Local energies for the Bose–Hubbard model on a strip of three triangles

The bonds ⟨ij⟩ are 1–2, 1–3, 2–3, 2–4, 3–4, 3–5, 4–5. N bosons have H = −Σ t(bᵢ†bⱼ + bⱼ†bᵢ) + Σ U nᵢ(nᵢ − 1)/2. Enclose the lowest eigenvalue E₀ for
  (a) N = 2; t = 2 on 1–2, 4–5 and 3 elsewhere; U = 2 on sites 2, 4 and −2 elsewhere
  (b) N = 2; t = 1; U = −1
  (c) N = 2; t = 2 on 1–2, 4–5 and 1 elsewhere; U = 12 on site 3, 8 on sites 1, 5 and 1 elsewhere

Bounds are rounded outwards (lower ones down, upper ones up). Percentages come from the rounded numbers as printed.

(a) Use the symmetric wavefunction ψ of the N positions, labelled by the sites' occupations. A hop from a site with n bosons then carries a factor n. No off-diagonal element is positive, so by Perron–Frobenius some ground state is nonnegative and has every symmetry. Up to the site permutation (1 5)(2 4), the amplitudes (with their weights) are ψ₁ on 20000 (2), ψ₂ on 11000 (4), ψ₃ on 10100 (4), ψ₄ on 10010 (4), ψ₅ on 10001 (2), ψ₆ on 02000 (2), ψ₇ on 01100 (4), ψ₈ on 01010 (2), ψ₉ on 00200 (1). The weight w counts the configurations that share an amplitude, times N!/Π nᵢ!. H is symmetric for the squared norm Σ wψ², and ⟨H⟩ = Σ wψ(Hψ)/Σ wψ². On the amplitudes, H acts as
  (Hψ)₁ = −2ψ₁ − 4ψ₂ − 6ψ₃
  (Hψ)₂ = −2ψ₁ − 3ψ₃ − 3ψ₄ − 2ψ₆ − 3ψ₇
  (Hψ)₃ = −3ψ₁ − 3ψ₂ − 3ψ₄ − 3ψ₅ − 2ψ₇ − 3ψ₉
  (Hψ)₄ = −3ψ₂ − 3ψ₃ − 2ψ₅ − 3ψ₇ − 2ψ₈
  (Hψ)₅ = −6ψ₃ − 4ψ₄
  (Hψ)₆ = −4ψ₂ + 2ψ₆ − 6ψ₇ − 6ψ₈
  (Hψ)₇ = −3ψ₂ − 2ψ₃ − 3ψ₄ − 3ψ₆ − 3ψ₇ − 3ψ₈ − 3ψ₉
  (Hψ)₈ = −4ψ₄ − 6ψ₆ − 6ψ₇
  (Hψ)₉ = −12ψ₃ − 12ψ₇ − 2ψ₉
The row sums are −12, −13, −17, −13, −10, −14, −20, −16, −26, so E₀ ≥ −26 (Gershgorin).

For any positive ψ, the lowest level is a weighted average of the entry-by-entry ratios Hψ/ψ, as the overlap of ψ with that nonnegative ground state shows. So the least ratio is a lower bound (Barta), while ⟨H⟩ is an upper bound. ψ = (2, 2, 3, 2, 2, 3, 4, 3, 6) gives Hψ = (−30, −37, −50, −37, −26, −44, −66, −50, −96), with ratios of about −15, −18.5, −16.67, −18.5, −13, −14.67, −16.5, −16.67, −16. The least gives E₀ ≥ −37/2 = −18.5, and ⟨H⟩ = (−120 − 296 − 600 − 296 − 104 − 264 − 1056 − 300 − 576)/(8 + 16 + 36 + 16 + 8 + 18 + 64 + 18 + 36) = −903/55 ≤ −16.4181.

ψ = (6, 7, 9, 7, 5, 9, 12, 10, 17) gives Hψ = (−94, −114, −150, −114, −82, −142, −204, −154, −286), with ratios of about −15.67, −16.29, −16.67, −16.29, −16.4, −15.78, −17, −15.4, −16.82. The least gives E₀ ≥ −17, and ⟨H⟩ = (−1128 − 3192 − 5400 − 3192 − 820 − 2556 − 9792 − 3080 − 4862)/(72 + 196 + 324 + 196 + 50 + 162 + 576 + 200 + 289) ≤ −16.4755.

Hence −17 ≤ E₀ ≤ −16.4755, a gap of 3.6% of the trial energy's depth below the best unsymmetrized configuration (at −2). Numerically (uncertified) E₀ ≈ −16.4954, so the lower bound has 96% of the slack.

(b) Now
  (Hψ)₁ = −ψ₁ − 2ψ₂ − 2ψ₃
  (Hψ)₂ = −ψ₁ − ψ₃ − ψ₄ − ψ₆ − ψ₇
  (Hψ)₃ = −ψ₁ − ψ₂ − ψ₄ − ψ₅ − ψ₇ − ψ₉
  (Hψ)₄ = −ψ₂ − ψ₃ − ψ₅ − ψ₇ − ψ₈
  (Hψ)₅ = −2ψ₃ − 2ψ₄
  (Hψ)₆ = −2ψ₂ − ψ₆ − 2ψ₇ − 2ψ₈
  (Hψ)₇ = −ψ₂ − ψ₃ − ψ₄ − ψ₆ − ψ₇ − ψ₈ − ψ₉
  (Hψ)₈ = −2ψ₄ − 2ψ₆ − 2ψ₇
  (Hψ)₉ = −4ψ₃ − 4ψ₇ − ψ₉
The row sums are −5, −5, −6, −5, −4, −7, −7, −6, −9, so E₀ ≥ −9.

ψ = (3, 3, 3, 3, 2, 4, 4, 4, 5) gives Hψ = (−15, −17, −20, −16, −12, −26, −26, −22, −33), with ratios of about −5, −5.67, −6.67, −5.33, −6, −6.5, −6.5, −5.5, −6.6. The least gives E₀ ≥ −20/3 ≥ −6.6667, and ⟨H⟩ = (−90 − 204 − 240 − 192 − 48 − 208 − 416 − 176 − 165)/(18 + 36 + 36 + 36 + 8 + 32 + 64 + 32 + 25) = −1739/287 ≤ −6.0592.

ψ = (8, 10, 11, 9, 7, 15, 15, 13, 20) gives Hψ = (−50, −58, −69, −56, −40, −91, −93, −78, −124), with ratios of about −6.25, −5.8, −6.27, −6.22, −5.71, −6.07, −6.2, −6, −6.2. The least gives E₀ ≥ −69/11 ≥ −6.2728, and ⟨H⟩ = (−800 − 2320 − 3036 − 2016 − 560 − 2730 − 5580 − 2028 − 2480)/(128 + 400 + 484 + 324 + 98 + 450 + 900 + 338 + 400) ≤ −6.1186.

Hence −6.2728 ≤ E₀ ≤ −6.1186, a gap of 3.0% of the trial energy's depth below the best unsymmetrized configuration (at −1). Numerically E₀ ≈ −6.1228, so the lower bound has 97% of the slack.

(c) Now
  (Hψ)₁ = 8ψ₁ − 4ψ₂ − 2ψ₃
  (Hψ)₂ = −2ψ₁ − ψ₃ − ψ₄ − 2ψ₆ − ψ₇
  (Hψ)₃ = −ψ₁ − ψ₂ − ψ₄ − ψ₅ − 2ψ₇ − ψ₉
  (Hψ)₄ = −ψ₂ − ψ₃ − 2ψ₅ − ψ₇ − 2ψ₈
  (Hψ)₅ = −2ψ₃ − 4ψ₄
  (Hψ)₆ = −4ψ₂ + ψ₆ − 2ψ₇ − 2ψ₈
  (Hψ)₇ = −ψ₂ − 2ψ₃ − ψ₄ − ψ₆ − ψ₇ − ψ₈ − ψ₉
  (Hψ)₈ = −4ψ₄ − 2ψ₆ − 2ψ₇
  (Hψ)₉ = −4ψ₃ − 4ψ₇ + 12ψ₉
The row sums are 2, −7, −7, −7, −6, −7, −8, −8, 4, so E₀ ≥ −8.

ψ = (2, 4, 4, 5, 4, 5, 5, 6, 2) gives Hψ = (−8, −28, −27, −33, −28, −33, −35, −40, −12), with ratios of about −4, −7, −6.75, −6.6, −7, −6.6, −7, −6.67, −6. The least gives E₀ ≥ −7, and ⟨H⟩ = (−32 − 448 − 432 − 660 − 224 − 330 − 700 − 480 − 24)/(8 + 64 + 64 + 100 + 32 + 50 + 100 + 72 + 4) = −1665/247 ≤ −6.7408.

ψ = (20, 49, 49, 60, 50, 60, 63, 72, 24) gives Hψ = (−134, −332, −329, −405, −338, −406, −426, −486, −160), with ratios of about −6.7, −6.78, −6.71, −6.75, −6.76, −6.77, −6.76, −6.75, −6.67. The least gives E₀ ≥ −332/49 ≥ −6.7756, and ⟨H⟩ = (−5360 − 65072 − 64484 − 97200 − 33800 − 48720 − 107352 − 69984 − 3840)/(800 + 9604 + 9604 + 14400 + 5000 + 7200 + 15876 + 10368 + 576) ≤ −6.7523.

Hence −6.7756 ≤ E₀ ≤ −6.7523, a gap of 0.35% of the trial energy's depth below the best unsymmetrized configuration (at 0). Numerically E₀ ≈ −6.7524, so the lower bound has over 99% of the slack.